An infinite sheet of corner-sharing squares of ZnH₂, with a cell of 7.5 bohr and model ions

The sheet has two perpendicular axes of 7.5 bohr, and each cell holds Zn at (0, 0, 0) and H at (1/2, 0, 0), (0, 1/2, 0), given as two fractions of those axes and a height z in bohr. The atoms are clamped model ions, with Z = 2, r_c = 0.9 for Zn, and Z = 1, r_c = 0 for H (a bare nucleus). They repel as point charges, and attract an electron by −Z[erf(2r/r_c + 2) + erf(2r/r_c − 2)]/2r. Electrons, N = 4 per cell, move in all of three-dimensional space with kinetic energy p²/2 and repulsion 1/r (atomic units). Bound the ground-state energy per cell, e, in the limit of large periodic supercells. Then do the same for a second geometry (trigonal-prismatic (1H) layer), with N = 4. That sheet has two axes of 5.6 bohr at 120°, and each cell holds Zn at (0, 0, 0) and H at (1/3, 2/3, 2.4), (1/3, 2/3, −2.4), given as two fractions of those axes and a height z in bohr.

Bounds are rounded outwards (lower ones down, upper ones up). Gaps, percentages and bounds on energy differences come from the printed numbers.

From below. Replace the repulsion by erf(r/s)/r with s = 2.3, which is smaller and has a positive Fourier transform. Its energy then lies above its tangent at any reference charge (Onsager). Neutralize each ion by Gaussian clouds ∝ exp(−r²/w²), with the charges Zn 1.1 (w = 2.4) + 0.9 (w = 2.3); H 0.6 (w = 0.66) + 0.4 (w = 0.96). The electrons become independent, and a cloud of charge q adds q erf(r/√(w² + s²))/r to its ion's potential, which makes it short-ranged:

r | 0.7 | 1 | 3 | 4 | 6
Zn | −0.081 | −0.58 | −0.13 | −0.043 | −0.0033
H | −0.98 | −0.56 | −0.027 | −0.0050 | ≈ 0

The constants per cell are −N/(s√π) = −0.9812 for the electrons' self-energy, −0.9989 for the clouds', and 0.2634 from the leftover repulsions Σqq′ erfc(d/√(w² + w′² + s²))/d between sites at distance d. They come from these pairs, at unrounded d:

pair | d | number per cell | energy
Zn–H | 3.750 | 4 | 0.2503
H–H | 5.303 | 4 | 0.0026
Zn–Zn | 7.500 | 2 | 0.0094
Zn–H | 8.385 | 8 | 0.0009
others | – | – | 0.0002

Neumann walls can only lower the levels, so cut space at a centred slab of thickness 11. Outside it the potential exceeds −0.0073, so nothing there lies below the Fermi level, −0.179. Each screened ion's potential is negative from the walls on, so adding its mirror images lowers the potential inside and makes it periodic. Those bands are certified with 4354 cosine and plane waves, where a Schur complement for the others costs 0.017, and on 64 k-points, where concavity in k costs 0.011. With both allowances they sum to at least −1.0821, and the occupied ones, with all but the farthest waves' part of that complement, are:

band | parity | near k = 0 | sampled range | electrons | energy
1 | even in z | −0.353 | −0.353 to −0.255 | 2 | −0.6233
2 | even in z | −0.172 | −0.247 to −0.172 | 1.88 | −0.4219
3 | even in z | 0.017 | −0.179 to 0.017 | 0.12 | −0.0223
The energies total −1.0675. Concavity, the farthest waves and rounding take off another 0.0146.

From above. Take Bloch orbitals that vanish on the walls (4113 waves, periodic parts frozen around each of 25 k-points). Confining the electric field to the slab can only raise its energy (Thomson), which bounds the electrostatics by an Ewald sum over mirror images, whose cores only repel. The freezing damps exchange at separation r by no more than a factor 1 − (r/20)², and what lies beyond is negative and dropped.

trial state | kinetic | ions and Hartree ≤ | exchange ≤ | e ≤ | time
unpolarized | 1.3031 | −2.4250 | −0.9072 | −2.029 | 5 s

The lower bound depends on the clouds as follows, each with its own s. The sums list the three constants in the order above, and gaps are relative to the trial state's exchange energy.

clouds | s | constants + bands | e ≥ | gap to −2.029, over 0.9072 | time
points (w = 0) | 2.8 | −0.8060 − 1.2090 + 0.1301 − 1.0408 | −2.926 | 99% | 24 s
Zn 2 (w = 2.4); H 1 (w = 0.77) | 2.3 | −0.9812 − 0.9938 + 0.2702 − 1.0941 | −2.799 | 85% | 24 s
Zn 1.1 (w = 2.4) + 0.9 (w = 2.3); H 0.6 (w = 0.66) + 0.4 (w = 0.96) | 2.3 | −0.9812 − 0.9989 + 0.2634 − 1.0821 | −2.799 | 85% | 23 s

At fixed clouds, s trades two losses, measured here in the best trial state: the dropped repulsion erfc(r/s)/r, mirror images included, and the energy of the density's fluctuations about its mean.

s | dropped repulsion | fluctuations | constants + bands | e ≥
1 | 0.0910 | 1.44 | −2.2568 − 1.4058 + 0.1045 − 0.1942 | −3.753
1.6 | 0.202 | 0.680 | −1.4105 − 1.1898 + 0.1600 − 0.5237 | −2.964
2.3 | 0.365 | 0.352 | −0.9812 − 0.9989 + 0.2634 − 1.0821 | −2.799
2.9 | 0.531 | 0.224 | −0.7782 − 0.8740 + 0.3859 − 1.5834 | −2.850
3.4 | 0.688 | 0.163 | −0.6638 − 0.7894 + 0.5108 − 2.0130 | −2.956

The walls can also be moved in. The spreads are the electrons' uncertified rms z.

slab | potential outside ≥ | e ≥ (Neumann) | spread | e ≤ (Dirichlet) | spread
7 | −0.11 | −2.843 | 1.16 | −1.980 | 1.01
9 | −0.029 | −2.805 | 1.12 | −2.021 | 1.11
11 | −0.0073 | −2.799 | 1.09 | −2.029 | 1.16

So −2.799 ≤ e ≤ −2.029, a gap of 0.193 per electron. Per cell it is 85% of the trial exchange energy and 38% of the upper bound's size. Narrowing the slab to 7 costs 0.044 below and 0.049 above. At s = 2.3 the two losses make up 47.4% and 45.7% of the gap, and the band sum's allowances 3.6%, which leaves 3.3% for the rest.

The second sheet. With s = 2.2 and the clouds Zn 1.1 (w = 2.3) + 0.9 (w = 2.6); H 0.6 (w = 0.73) + 0.4 (w = 1.6), the pair terms include 0.3039 from 6 Zn–H at 4.027, 0.0030 from 1 H–H at 4.800, 0.1136 from 3 Zn–Zn at 5.600, 0.0050 from 6 H–H at 5.600 and 0.0094 from 6 Zn–H at 6.897. In a slab of 13, the floor outside is −0.0078 and the bands fill to −0.209:

band | parity | near k = 0 | sampled range | electrons | energy
1 | even in z | −0.478 | −0.478 to −0.303 | 2 | −0.7640
2 | odd in z | −0.315 | −0.315 to −0.201 | 1.86 | −0.4632
3 | even in z | −0.086 | −0.214 to −0.073 | 0.14 | −0.0301
The energies total −1.2573. Concavity, the farthest waves and rounding take off another 0.0104.

trial state | kinetic | ions and Hartree ≤ | exchange ≤ | e ≤ | time
unpolarized | 1.3351 | −2.4247 | −0.8918 | −1.981 | 33 s

clouds | s | constants + bands | e ≥ | gap to −1.981, over 0.8918 | time
points (w = 0) | 2.6 | −0.8680 − 1.3020 + 0.0947 − 0.9072 | −2.983 | 112% | 64 s
Zn 2 (w = 2.4); H 1 (w = 1.1) | 2.2 | −1.0258 − 0.9767 + 0.4139 − 1.2367 | −2.826 | 95% | 68 s
Zn 1.1 (w = 2.3) + 0.9 (w = 2.6); H 0.6 (w = 0.73) + 0.4 (w = 1.6) | 2.2 | −1.0258 − 0.9690 + 0.4373 − 1.2677 | −2.826 | 95% | 69 s

s | dropped repulsion | fluctuations | constants + bands | e ≥
0.99 | 0.0930 | 1.47 | −2.2796 − 1.2557 + 0.2055 − 0.3192 | −3.649
1.5 | 0.197 | 0.775 | −1.5045 − 1.1250 + 0.2768 − 0.6443 | −2.997
2.2 | 0.398 | 0.400 | −1.0258 − 0.9690 + 0.4373 − 1.2677 | −2.826
2.8 | 0.631 | 0.257 | −0.8060 − 0.8585 + 0.6398 − 1.9006 | −2.926
3.3 | 0.869 | 0.189 | −0.6839 − 0.7805 + 0.8552 − 2.5052 | −3.115

slab | potential outside ≥ | e ≥ (Neumann) | spread | e ≤ (Dirichlet) | spread
10 | −0.075 | −2.859 | 2.27 | −1.943 | 2.09
11 | −0.037 | −2.837 | 2.22 | −1.966 | 2.14
13 | −0.0078 | −2.826 | 2.18 | −1.981 | 2.19

So −2.826 ≤ e ≤ −1.981, a gap of 0.211 per electron. Per formula unit, the second energy minus the first lies between −0.797 and 0.818, though the upper bounds alone differ by 0.048.